Ising model on the pyrochlore lattice, with J₁, J₂, J₃, J₃′, J₅ and h

The infinite pyrochlore lattice has sites (0,0,0), (1,1,0), (1,0,1), (0,1,1), repeated with periods (2,2,0), (2,0,2) and (0,2,2), with metric R² = x² + y² + z². Each site has a spin σ = ±1, and H = Σ J σᵢσⱼ − Σ h σᵢ, counting each pair once, with couplings labelled by symmetry class.

class | R² | example | pairs per site
1 | 2 | (0,0,0) to (1,1,0) | 3
2 | 6 | (0,0,0) to (2,−1,1) | 6
3 | 8 | (0,0,0) to (−2,2,0), no site at its midpoint | 3
3′ | 8 | (0,0,0) to (2,2,0), a site at its midpoint | 3
5 | 14 | (0,0,0) to (3,2,1) | 12

Bound the ground-state energy per site, E₀, for (J₁, J₂, J₃, J₃′, J₅, h) = (3, 2, 1, 1, −1, 3), (8, 4, 3, −3, 2, 58) and (6, −2, 2, 1, 2, 6).

With spatial averages M = ⟨σ⟩ and C = ⟨σᵢσⱼ⟩, the energy per site is E = 3J₁C₁ + 6J₂C₂ + 3J₃C₃ + 3J₃′C₃′ + 12J₅C₅ − hM. An inequality that holds in every state of a small cluster can be averaged over all the cluster's symmetry images. That makes it a linear constraint on these moments in any configuration, periodic or not. Below, a, b, c, … are the values on a cluster's sites, in order, and brackets give the classes of their pairs. Each step adds a constraint that the last optimum violates, and minimizes E again. The steps were picked from a wider search, with the final certificate known.

For (3, 2, 1, 1, −1, 3), E = −3M + 9C₁ + 12C₂ + 3C₃ + 3C₃′ − 12C₅. Term by term, E ≥ −42 at the moments (M, C₁, C₂, C₃, C₃′, C₅) = (1, −1, −1, −1, −1, 1).
On the pair a (0,0,0), b (2,−1,1) [in class 2], L₁ = ⟨(1−a)(1−b)⟩ = 1 − 2M + C₂ ≥ 0. It was −2 at the last optimum; now linear programming gives E ≥ −39 at (0, −1, −1, −1, −1, 1).
On the 6-site cluster a (1,1,0), b (2,2,0), c (1,0,1), d (3,2,1), e (2,0,2), f (0,3,3), add these lines, whose means follow the arrows:
  ab + ac + bd + ce → 4C₁
  ad + ae + bc + de → 4C₂
  be + cd → 2C₃
  −2(af + bf + cf + df + ef) → −10C₅
Over 2⁶ states the least sum is −4, so L₂ = 2 + 2C₁ + 2C₂ + C₃ − 5C₅ ≥ 0. It was −8; now E ≥ −99/5 at (0, −1, −1, −1, −1, −3/5).
On the octahedron a (2,1,−1), b (1,2,−1), c (0,0,0), d (2,2,0), e (1,0,1), f (0,1,1), add:
  −(a + b + c + d + e + f) → −6M
  ab + ad + bd + ce + cf + ef → 6C₁
  ac + ae + bc + bf + de + df → 6C₂
  af + be + cd → 3C₃′
Over 2⁶ states the least sum is −3, so L₃ = 1 − 2M + 2C₁ + 2C₂ + C₃′ ≥ 0. It was −4; now E ≥ −63/5 at (−1, 0, −1, −1, −1, −1/5).
On a (2,1,−1), b (1,2,−1), c (0,0,0), d (1,1,0), e (2,2,0), f (1,0,1), g (0,1,1), add:
  ab + ae + be + cf + cg + fg − (ad + bd + cd + de + df + dg) → 0, in class 1
  ac + af + bc + bg + ef + eg → 6C₂
  ag + bf + ce → 3C₃′
Over 2⁷ states the least sum is −3, so L₄ = 1 + 2C₂ + C₃′ ≥ 0. It was −2; now E ≥ −54/5 at (−1, −1, −1, −1, 1, −3/5).
On a (1,1,0), b (2,2,0), c (1,0,1), d (3,2,1), e (2,0,2), f (3,1,2), g (0,3,3), add:
  ab + ac + bd + ce + df + ef → 6C₁
  ad + ae + bc + bf + cf + de → 6C₂
  af + be + cd → 3C₃
  −(ag + bg + cg + dg + eg + fg) → −6C₅
Over 2⁷ states the least sum is −3, so L₅ = 1 + 2C₁ + 2C₂ + C₃ − 2C₅ ≥ 0. It was −14/5; now E ≥ −8 at (4/9, 4/9, −1/9, −1, −7/9, 1/3).
The certificate is E + 8 = 2L₂ + (3/2)L₃ + (3/2)L₄ + L₅, in which no term is negative. From above, a search of periodic cells suggests σ = −1 only at (0,2,−2), (1,3,−2), (0,3,−1), (0,0,0), (−2,2,0), (3,3,0), (1,0,1), (0,1,1), (3,2,1), (2,3,1), (−2,0,2), (−1,1,2), (−1,0,3), (2,1,3), (1,2,3), (1,1,4), with periods (0,4,0), (4,0,4), (4,0,−4) (32-site cell). Per cell 48 of 96, 128 of 192, 32 of 96, 64 of 96 and 128 of 384 pairs are antiparallel, and the moments are (0, 0, −1/3, 1/3, −1/3, 1/3), so E₀ = −8.
Relative to the ordering energy (a uniformly random configuration’s energy minus this one’s), 8, the gap went 425%, 388%, 148%, 58%, 35%, 0, and dropping one constraint reopens it to 50% (L₂), 44% (L₃), 38% (L₄) or 35% (L₅). The simpler choice of σ = −1 only where 3x − z ≡ 0, 1, 7, 8 mod 10 (20-site cell) has moments (1/5, 1/5, −1/3, −1/15, −1/3, 1/5), so the certificate's nonzero terms are L₂ = 2/3 and L₅ = 4/15, and it lies 2·(2/3) + 4/15 = 8/5 above the lower bound.

For (8, 4, 3, −3, 2, 58), E = −58M + 24C₁ + 24C₂ + 9C₃ − 9C₃′ + 24C₅. With L₁ to L₅, E ≥ −100 at (1, −1, 1, −1, 1, −1).
On (0,0,0), (1,1,0) [in class 1], L₆ = ⟨(1−a)(1−b)⟩ = 1 − 2M + C₁ ≥ 0. It was −2; now E ≥ −232/3 at (1/3, −1/3, −1/3, −1, 1, −1).
On (0,0,0), (2,2,0), (2,0,2) [bc in class 3; ab, ac in 3′], ⟨(b+c−a)²⟩ = 3 + 2C₃ − 4C₃′ ≥ 1, as the sum is odd, so L₇ = 1 + C₃ − 2C₃′ ≥ 0. It was −2; now E ≥ −62 at (1/2, 0, 0, −1, 0, −1).
On the tetrahedron a (3,3,0), b (1,0,1), c (0,1,1), d (2,0,2) [bc, bd in 1; cd in 2; ab, ac, ad in 5], ⟨(a+b+c+d−1)²⟩ = 5 − 8M + 4C₁ + 2C₂ + 6C₅ ≥ 1, so L₈ = 2 − 4M + 2C₁ + C₂ + 3C₅ ≥ 0. It was −3; now E ≥ −38 at (1/2, 0, 0, −1, 0, 0).
On the sites of L₅, add:
  −2(a + b + c + d + e + f + g) → −14M
  ab + ac + bd + ce + df + ef → 6C₁
  ad + ae + bc + bf + cf + de → 6C₂
  af + be + cd → 3C₃
  ag + bg + cg + dg + eg + fg → 6C₅
Over 2⁷ states the least sum is −5, so L₉ = 5 − 14M + 6C₁ + 6C₂ + 3C₃ + 6C₅ ≥ 0. It was −5; now E ≥ −98/3 at (1/3, −1/3, −1/3, 1, 1, 1/9).
On the tetrahedron a (2,1,−1), b (−1,−1,0), c (0,0,0), d (1,0,1) [bc, cd in 1; ac, ad, bd in 2; ab in 5], ⟨(a+b+c+d−1)²⟩ = 5 − 8M + 4C₁ + 6C₂ + 2C₅ ≥ 1, so L₁₀ = 2 − 4M + 2C₁ + 3C₂ + C₅ ≥ 0. It was −8/9; now E ≥ −61/2 at (1/2, 0, 0, 2/3, 5/6, 0).
On the sites of L₅, add:
  −3(a + b + c + d + e + f) − 6g → −24M
  ab + ac + bd + ce + df + ef → 6C₁
  ad + ae + bc + bf + cf + de → 6C₂
  af + be + cd → 3C₃
  2(ag + bg + cg + dg + eg + fg) → 12C₅
Over 2⁷ states the least sum is −9, so L₁₁ = 3 − 8M + 2C₁ + 2C₂ + C₃ + 4C₅ ≥ 0. It was −1/3; now E ≥ −149/5 at (2/5, −1/5, 0, 3/5, 4/5, 0).
On the tetrahedron a (−1,−1,0), b (0,0,0), c (1,0,1), d (0,1,1) [ab, bc, bd, cd in 1; ac, ad in 2], ⟨(a+b+c+d−1)²⟩ = 5 − 8M + 8C₁ + 4C₂ ≥ 1, so L₁₂ = 1 − 2M + 2C₁ + C₂ ≥ 0. It was −1/5; now E ≥ −88/3 at (1/3, −1/9, −1/9, 5/9, 7/9, −1/9).
The certificate is E + 88/3 = (9/2)L₇ + (17/12)L₈ + (1/3)L₉ + (15/4)L₁₀ + (7/2)L₁₁ + (7/3)L₁₂. Take σ = −1 only where 5x + z ≡ 0, 2, 4, 6 mod 12 (24-site cell). Per cell 40 of 72, 80 of 144, 16 of 72, 8 of 72 and 160 of 288 pairs are antiparallel, which matches the optimum, so E₀ = −88/3.
Relative to the ordering energy, 88/3, the gap went 241%, 164%, 111%, 30%, 11%, 4.0%, 1.6%, 0, and dropping one constraint reopens it to 6.8% (L₇), 7.7% (L₈), 2.3% (L₉), 9.1% (L₁₀), 4.0% (L₁₁) or 1.6% (L₁₂). As C₁ = −1/9 + (11/36)L₈ + (1/9)L₉ − (1/4)L₁₀ − (1/3)L₁₁ + (4/9)L₁₂, any configuration within ε of E₀ has −1/9 − (2/21)ε ≤ C₁ ≤ −1/9 + (1/3)ε.

For (6, −2, 2, 1, 2, 6), E = −6M + 18C₁ − 12C₂ + 6C₃ + 3C₃′ + 24C₅. With L₁ to L₁₂, E ≥ −60 at (−1/2, −1, 1, −1, −1, −1).
On (3,1,−2), (0,0,0), (2,3,1) [all pairs in class 5], (a+b+c)² ≥ 1 gives L₁₃ = 1 + 3C₅ ≥ 0. It was −2; now E ≥ −47 at (0, −1, 1, −1, −1, −1/3).
On the tetrahedron a (1,2,−1), b (−1,−1,0), c (0,1,1), d (2,0,2) [ac, bc, cd in 2; ab, ad, bd in 5], ⟨(a+b−c+d−1)²⟩ = 5 − 4M − 6C₂ + 6C₅ ≥ 1, so L₁₄ = 2 − 2M − 3C₂ + 3C₅ ≥ 0. It was −2; now E ≥ −41 at (−1, −1, 1, −1, −1, −1/3).
On a (2,1,−1), b (3,−1,0), c (0,0,0), d (1,1,0), e (3,−2,1), f (2,0,2), add:
  2be + ad + cd → 4C₁
  ab − 2(bf + df + ef) → −5C₂
  2bd → 2C₃
  −cf → −C₃′
  2de + ae + ce → 4C₅
  bc − af → 0, in a further class 4, with R² = 10
Over 2⁶ states the least sum is −4, so L₁₅ = 4 + 4C₁ − 5C₂ + 2C₃ − C₃′ + 4C₅ ≥ 0. It was −22/3; now E ≥ −353/15 at (−4/15, −7/9, 23/45, 1, −1, −1/3).
On a (0,0,0), b (1,1,0), c (2,2,0), d (1,0,1), e (3,2,1), f (1,−1,2), g (2,0,2), add:
  ab + ad + bc + bd + ce + df + dg + fg → 8C₁
  af + be + bg + cd + eg → 5C₂
  cg + de → 2C₃
  ac + ag + bf → 3C₃′
  ae + cf + ef → 3C₅
Over 2⁷ states the least sum is −3, so L₁₆ = 3 + 8C₁ + 5C₂ + 2C₃ + 3C₃′ + 3C₅ ≥ 0. It was −8/3; now E ≥ −301/15 at (−8/15, −5/9, 31/45, 1, −1, −1/3).
On a (1,2,−1), b (0,0,0), c (1,1,0), d (2,2,0), e (2,−1,1), f (0,1,1), g (2,0,2), k (3,1,2), add:
  ad + bc + cd + eg → 4C₁
  dk − (af + be + ce + df + ek + fg) → −5C₂
  ck + dg → 2C₃
  bd − ef → 0, in class 3′
  ae + ag + bk → 3C₅
Over 2⁸ states the least sum is −4, so L₁₇ = 4 + 4C₁ − 5C₂ + 2C₃ + 3C₅ ≥ 0. It was −2/3; now E ≥ −97/5 at (−1/5, −2/3, 7/15, 1, −1/3, −1/3).
On a (2,1,−1), b (1,2,−1), c (−1,−1,0), d (0,0,0), e (1,1,0), f (1,0,1), g (2,0,2), k (0,2,2), add:
  −(a + b + d + e + g + k) − 2c → −8M
  2(cd + fg) + ab + ae + be + de → 8C₁
  ad + bd + eg + ek − 2(af + cf + fk) → −2C₂
  −gk → −C₃
  2ce + dg + dk → 4C₃′
  4(ac + ck) + 3ak + 2bc + bg → 14C₅
  bk − ag → 0, in class 4
Over 2⁸ states the least sum is −9, so L₁₈ = 9 − 8M + 8C₁ − 2C₂ − C₃ + 4C₃′ + 14C₅ ≥ 0. It was −8/3; now E ≥ −663/35 at (1/35, −2/7, 11/35, −1/7, −1/3, −1/3).
The certificate is E + 663/35 = (3/2)L₁₃ + (81/35)L₁₄ + (9/10)L₁₅ + (15/14)L₁₆ + (39/35)L₁₇ + (6/35)L₁₈. Take σ = −1 only at (0,0,−4), (1,1,−4), (2,0,−2), (−1,1,−2), (1,−2,−1), (4,−1,−1), (3,0,−1), (−2,1,−1), (1,2,−1), (0,3,−1), (4,3,−1), (3,4,−1), (0,−4,0), (2,−2,0), (−1,−1,0), (0,0,0), (5,1,0), (−2,2,0), (2,2,0), (0,4,0), (1,5,0), (0,−3,1), (−1,−2,1), (2,−1,1), (−3,0,1), (5,0,1), (−4,1,1), (0,1,1), (−1,2,1), (2,3,1), (1,−1,2), (−2,0,2), (3,1,2), (4,2,2), (−3,3,2), (1,3,2), (−2,4,2), (1,−2,3), (4,−1,3), (3,0,3), (−2,1,3), (−3,2,3), (1,2,3), (5,2,3), (3,4,3), (2,5,3), (2,−2,4), (−1,−1,4), (0,0,4), (2,2,4), (−1,3,4), (3,3,4), (0,4,4), (1,0,5), with periods (6,6,0), (6,0,6), (0,6,6) (108-site cell). Per cell 216 of 324, 224 of 648, 176 of 324, 208 of 324 and 768 of 1296 pairs are antiparallel, and the moments are (0, −1/3, 25/81, −7/81, −23/81, −5/27), so −663/35 ≤ E₀ ≤ −419/27. The gap, (3/2)·(4/9) + (81/35)·(14/27) + (9/10)·(40/81) + (15/14)·(8/27) + (39/35)·(32/81) + (6/35)·(56/27) = 3236/945, comes from L₁₃ = 4/9, L₁₄ = 14/27, L₁₅ = 40/81, L₁₆ = 8/27, L₁₇ = 32/81 and L₁₈ = 56/27. The search did not close it.
Relative to the ordering energy, 419/27, the gap went 287%, 203%, 164%, 52%, 29%, 25%, 22%, and dropping one constraint widens it to 41% (L₁₃), 25% (L₁₄), 24% (L₁₅), 31% (L₁₆), 27% (L₁₇) or 25% (L₁₈). The simpler choice of σ = −1 only at (0,0,0), (5,1,0), (2,2,0), (3,3,0), (0,1,1), (4,1,1), (2,0,2), (1,2,3), (0,3,3), (1,1,4), (1,0,5), with periods (4,2,−2), (4,−2,2), (2,4,2) (24-site cell) has moments (1/12, −5/18, 5/18, −1/9, −5/18, −5/36), so the certificate's nonzero terms are L₁₃ = 7/12, L₁₄ = 7/12, L₁₅ = 1, L₁₆ = 25/36, L₁₇ = 31/36 and L₁₈ = 47/18, and it lies (3/2)·(7/12) + (81/35)·(7/12) + (9/10)·1 + (15/14)·(25/36) + (39/35)·(31/36) + (6/35)·(47/18) = 554/105 above the lower bound.

The searches whose results were kept took 4 s.